Choosing among the T1 and T2′ conditions

Example 1: VF₃ (triplet), in the valence orbitals of 6-31G

VF₃, trigonal planar at the metal. Its nuclei are fixed at these points, in Å:
V 0 0 0
F2 0 0 1.81
F3 1.568 0 −0.905
F4 −1.568 0 −0.905
We keep 26 electrons in 18 localized ROHF/6-31G valence orbitals of the triplet, freeze 24 core electrons and leave out everything beyond the span of the intrinsic atomic orbitals (built on a minimal ANO-RCC basis, with no 4p shell on V). Filled in Hartree–Fock: 1 = σ(V–F2), 2 = sp(F2), 3 = py(F2), 4 = px(F2), 5 = s(F3), 6 = p(F3), 7 = py(F3), 8 = p′(F3), 9 = s(F4), 10 = p(F4), 11 = py(F4), 12 = p′(F4). Half filled: 13 = dyz(V), 14 = dx²−y²(V). Empty: 15 = dxy(V), 16 = sd(V), 17 = dxz(V), 18 = sd′(V).

H is the Hamiltonian in these orbitals, defined by its integrals rounded to doubles, and E₀ is its lowest triplet energy, in this finite basis and not the continuum. Energies are in millihartree, measured from the Hartree–Fock energy, rounded to −1241.22461 hartree. Hartree–Fock means the solution that our iterations reach, which need not be the lowest. Bounds are proved, rounding errors included, and other numbers are only computed. The bounds are rounded outwards, and the windows between them come from the printed numbers. A solve can stop short of its optimum, usually by under 0.1 millihartree, so two solves of the same program can differ slightly.

A lower bound L comes from a semidefinite program that writes H − L as a sum of squares, plus terms that vanish at this electron number and spin. The P, Q and G conditions supply the squares O†O in which O is a sum of terms a_p a_q (P), of terms a†_p a†_q (Q), or of terms a†_p a_q and a constant (G). The T2′ condition supplies (C + u)†(C + u) + (C + v)(C + v)†, whose three-body parts cancel. Here C is a sum of cubic terms a†_p a_q a_r, and u and v are sums of single annihilators. The T1 condition supplies C†C + CC† with C a sum of terms a_p a_q a_r. We take the state with S_z = S, and call cubic terms doublet or quartet as they change S_z by ½ or 3/2. The quartet part of T2′ has no u or v, so it is plain T2. The dual program minimizes the energy over one- and two-electron density matrices that give the vanishing terms a zero mean and no allowed square a negative one. No real state need have these relaxed density matrices. A square's mean is a quadratic form in its coefficients, so each condition says that this form's matrix has no negative eigenvalue. To write it, we normal-order the terms with respect to Hartree–Fock, and count distinct products of spin-orbital operators as orthonormal.

An upper bound comes from a trial state, for which we try two or more choices of orbitals and starting point, suggested by a rough solve with the whole T2′ doublet, and keep the most promising. Apart from the bound, we compute the state's second-order perturbation correction, from a random sample of its terms if there are too many to sum.

A selected-CI trial state of about 400,000 determinants in natural orbitals gives E₀ ≤ −43.85, and second-order perturbation theory would lower its energy by 0.01. P, Q and G give E₀ ≥ −53.73, so the window between the bounds is 9.88 wide.

P, Q, G and the whole T2′ doublet give E₀ ≥ −44.43, a window of 0.58. With all of T1 and the T2 quartet as well, E₀ ≥ −44.42, a window of 0.57.

In full, the cubic conditions have 5508 rows (T1 doublet), 1632 rows (T1 quartet), 17172 rows (T2′ doublet) and 5508 rows (T2 quartet), one for each independent cubic term. We now start again without them, and add only some at a time, chosen by where their three orbital indices lie. Each round tries several additions, and keeps the one that gains most per new row. We stop after nine rounds, or sooner if we have fewer than four additions to try, or if what is left to gain is under 3% of the rise from our first bound to the whole T2′ doublet's. The sets of orbitals are these.
set | what it holds | orbitals
occupied | the filled and half-filled orbitals | 1–14
empty | the empty orbitals | 15–18
F4 | the orbitals that involve F4 | 9–12
correlated | the half-filled orbitals and those whose occupation changes most in the trial state | 1, 6, 10, 13–18

Before trying a change, we find the lowest and the fifth-lowest eigenvalue of the enlarged matrix at the present relaxed density matrices, in thousandths. A negative eigenvalue is a violation, and any above −0.05 is shown as 0.

For each cubic condition we consider all its rows, those with a repeated index, and those with at least one, two or three indices in each set. A round's candidates are the ones that would add at least 20 rows and at least 25% to our cubic rows, with only one of each size for each condition. If there are more than nine, we make a quick estimate of the lowest eigenvalue with each, and try the six with the lowest ratio of that to √(new rows), and three others at random.

Round 1. We try 9 of the 42 candidates.
addition | new rows | lowest eigenvalue | fifth
(a) T1 doublet, all three indices in the correlated set | 648 | −6.0 | −2.7
(b) T1 quartet, all three indices in the correlated set | 168 | −6.9 | −0.6
(c) T1 quartet, at least two indices in the correlated set | 816 | −7.7 | −2.7
(d) T1 quartet, at least one index in the correlated set | 1464 | −7.8 | −2.9
(e) T1 quartet, in full | 1632 | −7.8 | −3.0
(f) T2′ doublet, all three indices in the correlated set | 2106 | −12.6 | −6.8
(g) T2 quartet, all three indices in the F4 set | 48 | 0 | 0
(h) T2 quartet, at least two indices in the F4 set | 664 | 0 | 0
(i) T2 quartet, all three indices in the correlated set | 648 | −3.4 | −2.1
Gains (here and below, from the unrounded bounds), largest first: (f) 2.4, (e) 0.73, (d) 0.71, (c) 0.54, (a) 0.38, (i) 0.23, (b) 0.16, (g) 0.00, (h) 0.00.
We add (f), which gives E₀ ≥ −51.29, a window of 7.44.

Round 2, with 2106 rows of T2′ doublet. We try 9 of the 37 candidates.
addition | new rows | lowest eigenvalue | fifth
(a) T1 doublet, a repeated index | 612 | −1.1 | 0
(b) T2′ doublet, at least two indices in the occupied set | 13806 | −9.3 | −5.2
(c) T2′ doublet, in full | 15066 | −9.6 | −6.3
(d) T2′ doublet, at least two indices in the empty set | 1260 | −3.3 | −2.5
(e) T2′ doublet, at least one index in the empty set | 7380 | −7.8 | −4.8
(f) T2′ doublet, at least one index in the F4 set | 8502 | −4.6 | −3.8
(g) T2′ doublet, at least two indices in the correlated set | 6480 | −6.8 | −5.3
(h) T2′ doublet, at least one index in the correlated set | 12960 | −9.6 | −6.1
(i) T2 quartet, at least two indices in the occupied set | 4844 | −1.4 | −1.1
Gains, largest first: (c) 6.9, (h) 6.8, (b) 6.4, (e) 6.0, (g) 5.6, (f) 3.3, (d) 2.3, (i) 0.47, (a) 0.01.
We add (d), which gives E₀ ≥ −48.95, a window of 5.10.

Round 3, with 3366 rows of T2′ doublet. We try 9 of the 27 candidates.
addition | new rows | lowest eigenvalue | fifth
(a) T1 doublet, at least two indices in the correlated set | 2754 | −2.5 | −1.0
(b) T2′ doublet, all three indices in the occupied set | 7686 | −2.5 | −1.5
(c) T2′ doublet, in full | 13806 | −5.9 | −3.4
(d) T2′ doublet, at least one index in the empty set | 6120 | −4.0 | −2.4
(e) T2′ doublet, at least one index in the F4 set | 8082 | −2.5 | −1.9
(f) T2′ doublet, at least two indices in the correlated set | 5220 | −4.0 | −2.2
(g) T2′ doublet, at least one index in the correlated set | 11700 | −5.9 | −3.4
(h) T2′ doublet, a repeated index | 1602 | −2.0 | −1.2
(i) T2 quartet, at least one index in the correlated set | 4860 | −1.2 | −0.9
Gains, largest first: (c) 4.5, (g) 4.4, (d) 3.6, (f) 3.3, (e) 2.1, (b) 1.8, (h) 1.7, (i) 0.41, (a) 0.17.
We add (h), which gives E₀ ≥ −47.25, a window of 3.40.

Round 4, with 4968 rows of T2′ doublet. We try 9 of the 25 candidates.
addition | new rows | lowest eigenvalue | fifth
(a) T1 doublet, at least two indices in the occupied set | 4844 | −0.1 | 0
(b) T1 doublet, at least one index in the F4 set | 2960 | −0.2 | 0
(c) T2′ doublet, in full | 12204 | −3.2 | −2.2
(d) T2′ doublet, at least one index in the empty set | 5832 | −2.0 | −1.6
(e) T2′ doublet, at least two indices in the F4 set | 1584 | −0.6 | −0.4
(f) T2′ doublet, at least one index in the F4 set | 7308 | −1.3 | −1.0
(g) T2′ doublet, at least two indices in the correlated set | 4860 | −2.2 | −1.6
(h) T2′ doublet, at least one index in the correlated set | 10692 | −3.2 | −2.2
(i) T2 quartet, at least one index in the F4 set | 2960 | −0.3 | 0
Gains, largest first: (c) 2.8, (h) 2.8, (g) 2.4, (d) 2.3, (f) 1.2, (e) 0.37, (a) 0.00, (b) 0.00, (i) 0.00.
We add (g), which gives E₀ ≥ −44.88, a window of 1.03.

Round 5, with 9828 rows of T2′ doublet. We try 9 of the 19 candidates.
addition | new rows | lowest eigenvalue | fifth
(a) T1 doublet, all three indices in the occupied set | 2548 | 0 | 0
(b) T1 doublet, at least two indices in the occupied set | 4844 | 0 | 0
(c) T1 doublet, at least one index in the occupied set | 5460 | −0.1 | 0
(d) T1 doublet, at least one index in the F4 set | 2960 | 0 | 0
(e) T1 doublet, at least two indices in the correlated set | 2754 | 0 | 0
(f) T1 doublet, at least one index in the correlated set | 4860 | 0 | 0
(g) T2′ doublet, in full | 7344 | −0.4 | −0.3
(h) T2′ doublet, at least one index in the F4 set | 4824 | −0.3 | −0.1
(i) T2 quartet, all three indices in the occupied set | 2548 | 0 | 0
Gains, largest first: (g) 0.45, (h) 0.24, (a) 0.00, (b) 0.00, (c) 0.00, (d) 0.00, (e) 0.00, (f) 0.00, (i) 0.00.
We add (g), which gives E₀ ≥ −44.43, a window of 0.58.

Example 2: nitrogen difluoride with its F1–N and N–F3 bonds stretched to 2.15 Å, in 6-31G

The definitions and methods carry over from above, with every symbol now referring to this example.

Nitrogen difluoride (F₂N, SMILES F[N]F, with its heavy atoms numbered from the left), with its F1–N and N–F3 bonds stretched from 1.33 to 2.15 Å. Its nuclei are fixed at these points, in Å:
F1 0 −1.701 0.368
N 0 0 −0.946
F3 0 1.701 0.368
We keep 19 electrons in 24 localized ROHF/6-31G orbitals of the doublet, and freeze 6 core electrons. Filled in Hartree–Fock: 1 = s(F1), 2 = px(F1), 3 = p(F1), 4 = σ(F1–N), 5 = s(N), 6 = σ(N–F3), 7 = s(F3), 8 = px(F3), 9 = p(F3). Half filled: 10 = px(N). Empty: 11 = σ*(F1–N), 12 = σ*(N–F3). Outer (empty, and beyond the valence shells): 13–16 = s, px, py, pz on F1; 17–20 = s, px, py, pz on N; 21–24 = s, px, py, pz on F3.

H is the Hamiltonian in these orbitals, defined by its integrals rounded to doubles, and E₀ is its lowest doublet energy, in this finite basis and not the continuum. Energies are in millihartree, measured from the Hartree–Fock energy, rounded to −252.79134 hartree.

A selected-CI trial state of about 1 million determinants in localized orbitals gives E₀ ≤ −544.6, and second-order perturbation theory would lower its energy by 2.4. P, Q and G give E₀ ≥ −632.4, so the window between the bounds is 87.8 wide.

P, Q, G and the whole T2′ doublet give E₀ ≥ −554.7, a window of 10.1. With all of T1 and the T2 quartet as well, E₀ ≥ −552.2, a window of 7.6.

In full, the cubic conditions have 13248 rows (T1 doublet), 4048 rows (T1 quartet), 40896 rows (T2′ doublet) and 13248 rows (T2 quartet), one for each independent cubic term. The sets of orbitals are these.
set | what it holds | orbitals
occupied | the filled and half-filled orbitals | 1–10
valence | the valence orbitals | 1–12
F3 | the orbitals that involve F3 | 6–9, 12, 21–24
correlated | the half-filled orbitals and those whose occupation changes most in the trial state | 4–6, 10–12

Round 1. We try 9 of the 55 candidates.
addition | new rows | lowest eigenvalue | fifth
(a) T1 doublet, at least two indices in the occupied set | 4960 | −15.2 | −12.2
(b) T1 doublet, all three indices in the valence set | 1584 | −25.6 | −20.9
(c) T1 doublet, all three indices in the correlated set | 180 | −18.7 | −13.5
(d) T2′ doublet, all three indices in the valence set | 5040 | −65.2 | −42.7
(e) T2′ doublet, all three indices in the correlated set | 612 | −38.3 | −26.7
(f) T2′ doublet, at least two indices in the correlated set | 6336 | −61.7 | −40.4
(g) T2′ doublet, at least one index in the correlated set | 23724 | −77.6 | −51.9
(h) T2 quartet, at least one index in the F3 set | 10098 | −27.2 | −11.6
(i) T2 quartet, all three indices in the correlated set | 180 | −15.3 | −8.7
Gains (here and below, from the unrounded bounds), largest first: (g) 48.5, (f) 20.5, (d) 9.6, (h) 6.9, (a) 3.4, (e) 2.6, (b) 1.5, (c) 0.66, (i) 0.20.
We add (e), which gives E₀ ≥ −629.8, a window of 85.2.

Round 2, with 612 rows of T2′ doublet. We try 9 of the 53 candidates.
addition | new rows | lowest eigenvalue | fifth
(a) T1 doublet, all three indices in the valence set | 1584 | −17.0 | −13.4
(b) T1 doublet, all three indices in the correlated set | 180 | −8.2 | −2.0
(c) T1 quartet, all three indices in the occupied set | 240 | 0 | 0
(d) T1 quartet, in full | 4048 | −6.5 | −5.7
(e) T2′ doublet, all three indices in the valence set | 4428 | −47.5 | −34.9
(f) T2′ doublet, at least two indices in the valence set | 19836 | −60.1 | −44.5
(g) T2′ doublet, at least two indices in the correlated set | 5724 | −44.2 | −33.5
(h) T2 quartet, all three indices in the valence set | 1584 | −16.5 | −11.7
(i) T2 quartet, at least two indices in the valence set | 6624 | −20.0 | −14.0
Gains, largest first: (f) 60.0, (g) 18.0, (e) 6.9, (i) 4.5, (d) 3.1, (h) 0.91, (a) 0.78, (b) 0.11, (c) 0.00.
We add (g), which gives E₀ ≥ −611.8, a window of 67.2.

Round 3, with 6336 rows of T2′ doublet. We try 9 of the 38 candidates.
addition | new rows | lowest eigenvalue | fifth
(a) T1 doublet, at least one index in the valence set | 11664 | −8.3 | −7.4
(b) T2′ doublet, all three indices in the occupied set | 1884 | −14.8 | −9.8
(c) T2′ doublet, at least two indices in the occupied set | 11520 | −22.6 | −16.4
(d) T2′ doublet, all three indices in the valence set | 2520 | −19.7 | −14.0
(e) T2′ doublet, at least two indices in the valence set | 14112 | −23.9 | −17.9
(f) T2′ doublet, all three indices in the F3 set | 1848 | −12.0 | −7.7
(g) T2′ doublet, a repeated index | 3348 | −18.7 | −13.7
(h) T2 quartet, at least two indices in the correlated set | 2016 | −0.6 | 0
(i) T2 quartet, in full | 13248 | −10.4 | −8.1
Gains, largest first: (e) 41.9, (c) 26.7, (f) 20.7, (g) 16.6, (a) 14.2, (i) 9.7, (d) 5.1, (b) 3.5, (h) 0.01.
We add (f), which gives E₀ ≥ −591.1, a window of 46.5.

Round 4, with 8184 rows of T2′ doublet. We try 9 of the 31 candidates.
addition | new rows | lowest eigenvalue | fifth
(a) T1 doublet, at least one index in the occupied set | 10700 | −7.0 | −6.1
(b) T1 doublet, at least two indices in the F3 set | 4158 | −3.5 | −2.9
(c) T1 quartet, at least one index in the correlated set | 2416 | −6.9 | −3.5
(d) T2′ doublet, at least two indices in the occupied set | 10764 | −15.0 | −10.6
(e) T2′ doublet, all three indices in the valence set | 2292 | −13.7 | −8.6
(f) T2′ doublet, at least two indices in the valence set | 13140 | −15.6 | −11.7
(g) T2′ doublet, at least two indices in the F3 set | 9282 | −7.5 | −5.4
(h) T2′ doublet, at least one index in the correlated set | 16520 | −16.9 | −13.1
(i) T2′ doublet, a repeated index | 2886 | −12.2 | −8.0
Gains, largest first: (f) 25.9, (h) 20.6, (d) 17.4, (i) 11.0, (a) 6.8, (g) 6.0, (e) 3.7, (b) 2.1, (c) 0.73.
We add (i), which gives E₀ ≥ −580.1, a window of 35.5.

Round 5, with 11070 rows of T2′ doublet. We try 9 of the 28 candidates.
addition | new rows | lowest eigenvalue | fifth
(a) T1 doublet, at least two indices in the valence set | 6624 | −3.2 | −2.9
(b) T1 doublet, at least one index in the valence set | 11664 | −3.6 | −3.3
(c) T1 doublet, in full | 13248 | −3.6 | −3.4
(d) T1 quartet, at least one index in the occupied set | 3320 | −4.0 | −2.4
(e) T1 quartet, at least one index in the valence set | 3608 | −4.0 | −2.7
(f) T1 quartet, in full | 4048 | −4.1 | −2.7
(g) T2′ doublet, at least two indices in the valence set | 12222 | −6.6 | −5.5
(h) T2′ doublet, at least one index in the valence set | 25938 | −7.9 | −7.3
(i) T2′ doublet, at least one index in the correlated set | 15768 | −7.1 | −4.6
Gains, largest first: (h) 25.1, (g) 20.7, (i) 15.1, (c) 7.7, (b) 6.7, (a) 3.7, (f) 0.51, (e) 0.45, (d) 0.44.
We add (g), which gives E₀ ≥ −559.4, a window of 14.8.

Round 6, with 23292 rows of T2′ doublet. We try 9 of the 17 candidates.
addition | new rows | lowest eigenvalue | fifth
(a) T1 doublet, at least one index in the occupied set | 10700 | −3.7 | −2.6
(b) T1 doublet, at least two indices in the valence set | 6624 | −3.7 | −2.5
(c) T1 doublet, at least one index in the valence set | 11664 | −3.8 | −3.0
(d) T1 doublet, at least one index in the F3 set | 10098 | −2.7 | −2.3
(e) T1 doublet, at least one index in the correlated set | 7740 | −3.6 | −2.8
(f) T1 doublet, in full | 13248 | −3.8 | −3.1
(g) T2′ doublet, at least one index in the correlated set | 6912 | −1.5 | −1.1
(h) T2′ doublet, in full | 17604 | −1.6 | −1.3
(i) T2 quartet, at least one index in the valence set | 11664 | −0.9 | −0.6
Gains, largest first: (h) 4.7, (f) 3.1, (c) 3.0, (g) 2.9, (e) 2.1, (a) 2.0, (b) 1.9, (d) 1.2, (i) 0.06.
We add (g), which gives E₀ ≥ −556.4, a window of 11.8.

Round 7, with 30204 rows of T2′ doublet. We try 9 of the 12 candidates.
addition | new rows | lowest eigenvalue | fifth
(a) T1 doublet, at least one index in the occupied set | 10700 | −2.5 | −2.1
(b) T1 doublet, at least one index in the valence set | 11664 | −2.6 | −2.2
(c) T1 doublet, at least one index in the F3 set | 10098 | −2.6 | −2.3
(d) T1 doublet, at least one index in the correlated set | 7740 | −2.4 | −2.0
(e) T1 doublet, in full | 13248 | −2.6 | −2.3
(f) T2′ doublet, at least one index in the F3 set | 8172 | −0.3 | −0.2
(g) T2′ doublet, in full | 10692 | −1.1 | −0.5
(h) T2 quartet, at least one index in the correlated set | 7740 | −0.6 | −0.4
(i) T2 quartet, in full | 13248 | −0.7 | −0.5
Gains, largest first: (e) 2.6, (b) 2.5, (a) 2.0, (g) 1.7, (d) 1.6, (c) 1.3, (f) 0.31, (h) 0.00, (i) 0.00.
We add (b), which gives E₀ ≥ −554.0, a window of 9.4.